A renormalized lower bound for a spin-½ chain with XXZ, ZXX, YXY, YYZ and ZYY terms

Each site n ∈ ℤ has a spin ½, with Pauli matrices Xₙ, Yₙ, Zₙ, and

H = Σₙ [XₙXₙ₊₁Zₙ₊₂ + ZₙXₙ₊₁Xₙ₊₂ + 0.75 YₙXₙ₊₁Yₙ₊₂ − 0.5 (YₙYₙ₊₁Zₙ₊₂ + ZₙYₙ₊₁Yₙ₊₂)].

Bound the ground-state energy per site, e, by consistent marginals that a matrix-product tensor compresses.

Bounds are rounded outwards (lower ones down, upper ones up). Gaps come from the printed numbers.

Take the matrix-product state with A(↑) = [[8, −1], [1, 0]] and A(↓) = [[0, 5], [−5, −4]]. On the entries 11, 12, 22 of a symmetric M, its transfer map M → ΣAMAᵀ is [[64, −16, 26], [8, −26, −20], [26, 40, 16]], with leading eigenvalue 75.38. Contracting with the left and right fixed points [[0.698, 0.005], [0.005, 0.302]] and [[0.698, −0.005], [−0.005, 0.302]] (shown rounded) gives ⟨XₙXₙ₊₁Zₙ₊₂⟩ = −0.3973, ⟨ZₙXₙ₊₁Xₙ₊₂⟩ = −0.3973, ⟨YₙXₙ₊₁Yₙ₊₂⟩ = −0.2392, ⟨YₙYₙ₊₁Zₙ₊₂⟩ = 0.4188 and ⟨ZₙYₙ₊₁Yₙ₊₂⟩ = 0.4188, so e ≤ −1.392. Bond dimension χ = 48 gives e ≤ −1.587. The best product state found has −0.771, which puts the correlation energy at about 0.816. Gaps to −1.587, in brackets below, are fractions of that.

Minimizing the energy over density matrices of a window whose left and right marginals agree gives e ≥ −2.485 on 3 sites (110%), −2.247 on 4 (81%), −1.714 on 5 (16%), −1.704 on 6 (14%) and −1.704 on 7 (14%), the last in 4 s.

Beyond six sites, keep only ω = (1⊗W⊗1)ρ(1⊗W⊗1)ᵀ, of side 4χ², where W sends the inner spins to the product of their matrices: ↑↑ → [[63, −8], [8, −1]], ↑↓ → [[5, 44], [0, 5]], ↓↑ → [[5, 0], [−44, 5]], ↓↓ → [[−25, −20], [20, −9]], and so on. If R and L multiply in one more spin's matrix on the right and on the left, the next length's ω′ ⪰ 0 has tr_right ω′ = (1⊗R)ω(1⊗R)ᵀ and tr_left ω′ = (L⊗1)ω(L⊗1)ᵀ. The true state meets all these conditions whatever the tensor, so each entry below is a lower bound on e. A column ends when it stalls, closes the gap or grows costly.

sites | side of ρ | the tensor above | a χ = 3 tensor with energy −1.564 | a χ = 4 tensor with energy −1.571
8 | 256 | −1.662 (9.2%), 0.3 s | −1.634 (5.8%), 0.7 s | −1.625 (4.7%), 4 s
12 | 4096 | −1.658 (8.7%), 0.5 s | −1.621 (4.2%), 1 s | −1.610 (2.8%), 13 s
16 | 65536 | −1.657 (8.6%), 0.5 s | −1.620 (4.0%), 2 s | −1.609 (2.7%), 25 s
24 | 2²⁴ | not run | −1.620 (4.0%), 4 s | −1.609 (2.7%), 64 s

Compression leaves a gap of 0.022 at best in this table, 5.3 times smaller than the 0.117 of seven full sites. A random χ = 2 tensor gives −1.668 (9.9%) on 12 sites. Altogether −1.609 ≤ e ≤ −1.587. The lower bound comes from the table's entry for 24 sites and χ = 4, and the upper from the state with χ = 48, by separate certificates that are not printed.

uncertified mean | optimum on 24 sites, χ = 4 | a trial state of large χ
XₙXₙ₊₁Zₙ₊₂ | −0.4771 | −0.4702
ZₙXₙ₊₁Xₙ₊₂ | −0.4771 | −0.4702
YₙXₙ₊₁Yₙ₊₂ | −0.3582 | −0.3609
YₙYₙ₊₁Zₙ₊₂ | 0.3854 | 0.3763
ZₙYₙ₊₁Yₙ₊₂ | 0.3854 | 0.3763